Shooting with a truncated series for a Coulomb-plus-linear potential in three dimensions

(a) A particle in three dimensions has H = −∇² + V with V = r/5 − 16/r (ħ²/2m = 1). E₀ is its lowest energy. Enclose E₀ with a few terms of a Taylor series.
(b) E₀ is its lowest energy with angular momentum ℓ = 2. The rest is as in (a).
(c) E₀ is its lowest energy with angular momentum ℓ = 3. The rest is as in (a).

Bounds are rounded outwards (lower ones down, upper ones up). Gaps and percentages come from the rounded numbers as printed.

(a) The ground state has no node, so work among radial states. Here ∇²ψ = ψ″ + 2ψ′/r, with weight r².

Solve (H − E)Pφ = 0 by a series P = Σcₙrⁿ with c₀ = 1, and cut it off, leaving (H − E)Pφ = Rφ. If P > 0 and R ≥ 0, Barta's inequality gives E₀ ≥ E. If R ≤ 0 up to a first zero of P, then Pφ cut off there is a trial state, and E₀ ≤ E.

With E = −64 and φ = e^(−8r), n(n + 1)cₙ = (16n − 16)cₙ₋₁ + (1/5)cₙ₋₃. So c₁ = 0/2 = 0 and c₂ = 0/6 = 0. Stopping there,
  P = 1 > 0
  R = r/5 ≥ 0
so E₀ ≥ −64.

With E = −639/10 and φ = e^(−8r), n(n + 1)cₙ = (16n − 16)cₙ₋₁ − (1/10)cₙ₋₂ + (1/5)cₙ₋₃. So c₁ = 0/2 = 0 and c₂ = (−1/10)/6 = −1/60. Stopping there,
  P(10) = 1 − 5/3 < 0
  −R = r³/300 − r²/600 + r/3 = (1/300)r(r − 1/4)² + 533r/1600 ≥ 0 up to r = 10
so E₀ ≤ −639/10 = −63.9.

So −64.000 ≤ E₀ ≤ −63.900, a gap of 0.16% of the kinetic energy (64.0). Numerically (uncertified) E₀ ≈ −63.9625. On the same scale the lower bound misses it by 0.059%, and the upper by 0.098%.

(b) Writing ψ = r²Yf(r), with Y a spherical harmonic, makes f a radial function in 7 dimensions, with ∇²f = f″ + 6f′/r and weight r⁶.

With E = −69/10 and φ = e^(−5r/2), n(n + 5)cₙ = (5n − 6)cₙ₋₁ + (13/20)cₙ₋₂ + (1/5)cₙ₋₃. So c₁ = (−1)/6 = −1/6, c₂ = (−2/3 + 13/20)/14 = −1/840 and c₃ = (−3/280 − 13/120 + 1/5)/24 = 17/5040. Stopping there,
  P = 17r³/5040 − r²/840 − r/6 + 1 = (r − 5)²(17r/5040 + 41/1260) + 25r/336 + 47/252 > 0
  R = 17r⁴/25200 + 197r³/100800 + 661r²/50400 ≥ 0
so E₀ ≥ −69/10 = −6.9.

With E = −34/5 and φ = e^(−5r/2), n(n + 5)cₙ = (5n − 6)cₙ₋₁ + (11/20)cₙ₋₂ + (1/5)cₙ₋₃. So c₁ = (−1)/6 = −1/6, c₂ = (−2/3 + 11/20)/14 = −1/120 and c₃ = (−3/40 − 11/120 + 1/5)/24 = 1/720. Stopping there,
  P(8) = 1 − 4/3 − 8/15 + 32/45 < 0
  −R = −r⁴/3600 + 13r³/14400 + 133r²/7200 = r²(8 − r)(r/3600 + 19/14400) + 19r²/2400 ≥ 0 up to r = 8
so E₀ ≤ −34/5 = −6.8.

So −6.900 ≤ E₀ ≤ −6.800, a gap of 1.4% of the kinetic energy (7.37). Numerically (uncertified) E₀ ≈ −6.8513. On the same scale the lower bound misses it by 0.66%, and the upper by 0.70%.

(c) Writing ψ = r³Yf(r), with Y a spherical harmonic, makes f a radial function in 9 dimensions, with ∇²f = f″ + 8f′/r and weight r⁸.

With E = −11/3 and φ = e^(−2r), n(n + 7)cₙ = (4n − 4)cₙ₋₁ − (1/3)cₙ₋₂ + (1/5)cₙ₋₃. So c₁ = 0/8 = 0, c₂ = (−1/3)/18 = −1/54 and c₃ = (−4/27 + 1/5)/30 = 7/4050. Stopping there,
  P = 7r³/4050 − r²/54 + 1 = (r − 10)²(7r/4050 + 1/100) + 49r²/8100 + 11r/405 > 0
  R = 7r⁴/20250 − 26r³/6075 + 109r²/4050 = (7/20250)r²(r − 130/21)² + 3487r²/255150 ≥ 0
so E₀ ≥ −11/3 > −3.667.

With E = −7/2 and φ = e^(−2r), n(n + 7)cₙ = (4n − 4)cₙ₋₁ − (1/2)cₙ₋₂ + (1/5)cₙ₋₃. So c₁ = 0/8 = 0 and c₂ = (−1/2)/18 = −1/36. Stopping there,
  P(8) = 1 − 16/9 < 0
  −R = r³/180 − r²/72 + r/45 = (1/180)r(r − 5/4)² + 13r/960 ≥ 0 up to r = 8
so E₀ ≤ −7/2 = −3.5.

So −3.667 ≤ E₀ ≤ −3.500, a gap of 3.8% of the kinetic energy (4.42). Numerically (uncertified) E₀ ≈ −3.5625. On the same scale the lower bound misses it by 2.4%, and the upper by 1.4%.